An image state above a dielectric film

A film of thickness d = 10 and permittivity 11/9 lies on a metal, so v = 0.025/z + 0.2475Σ (−0.1)ⁿ⁻¹/(z + 10n) over n ≥ 1. In atomic units H = −½ d²/dz² + V on the continuum z > 0, with a hard wall at 0 and V = −v. Enclose E, the second level.

Bounds are rounded outwards (lower ones down, upper ones up), and coefficients so as to raise the parabola. Gaps and percentages come from the printed numbers.

Near 0, v ≈ 0.025/z + 0.02359, and far out v ≈ 0.25/z − (45/22)/z². Since V ≥ −0.25/z, the Coulomb level with one node, n = 2, gives E ≥ −0.25²/(2·2²) = −1/128. V is concave in z², so it lies below the parabola −0.00507 + 0.0000003922z² that touches at z = 63. Its frequency is ω = √0.0000007844, so E ≤ −0.00507 + 3.5ω ≤ −0.00197.

Some values, each from the unrounded v:
z | z·v | V | parabola
1 | 0.0464 | −0.0464 | −0.00507
5 | 0.103 | −0.0206 | −0.00506
10 | 0.141 | −0.0141 | −0.00503
20 | 0.179 | −0.00893 | −0.00491
40 | 0.208 | −0.00520 | −0.00444
50 | 0.215 | −0.00430 | −0.00409
70 | 0.224 | −0.00320 | −0.00315
100 | 0.231 | −0.00231 | −0.00115
200 | 0.240 | −0.00120 | 0.0106

Temple's E ≥ ⟨H⟩ − variance/(ρ − ⟨H⟩) needs a floor ρ under all but two levels. Counting nodes in a staircase below V gives ρ = −0.00198.

Lehmann's and Ritz's bounds from z (1 + (α − 0.025)z)exp(−αz), with a geometric sequence of α chosen afresh in each row. The moments (uncertified) are Ritz's, and the variance is that of the mixture with the highest Temple bound. Gaps are relative to the binding at the best upper bound.
functions | first α | ratio | ⟨z⟩ | ⟨v⟩ | variance | lower | upper | gap/binding | seconds, given the α
2 | 0.076 | 1.2 | 46.8 | 0.00565 | 2.5e-9 | −0.0034672 | −0.0034655 | 4.9e-4 | 0.02
3 | 0.076 | 1.2 | 47.0 | 0.00562 | 4.0e-10 | −0.00346579 | −0.00346563 | 4.6e-5 | 0.02
4 | 0.05 | 1.2 | 46.8 | 0.00563 | 2.6e-10 | −0.00346579 | −0.00346567 | 3.5e-5 | 0.02
6 | 0.05 | 1.2 | 46.8 | 0.00563 | 4.6e-12 | −0.0034657213 | −0.0034657182 | 8.9e-7 | 0.03

So −0.0034657213 ≤ E ≤ −0.0034657182. Half of the variance comes from z < 4.7 with two functions, and from z < 7.4 with 6. Relative to the binding energy, the earlier lower bound falls short of the best upper one by 125% (Coulomb). The state is bound by about 94.3 meV, 2.5 nm above the wall on average.

Some low levels:
level | parabola | lower | upper
1 | −0.00614 | −0.0080863 | −0.0080862
2 | −0.00197 | −0.0034658 | −0.0034657
3 | −0.000914 | −0.0019389 | −0.0019388
4 | −0.000518 | −0.0012401 | −0.0012400
The first two levels' upper bounds give binding energies in the ratio 2.3, against 4 for 1/z.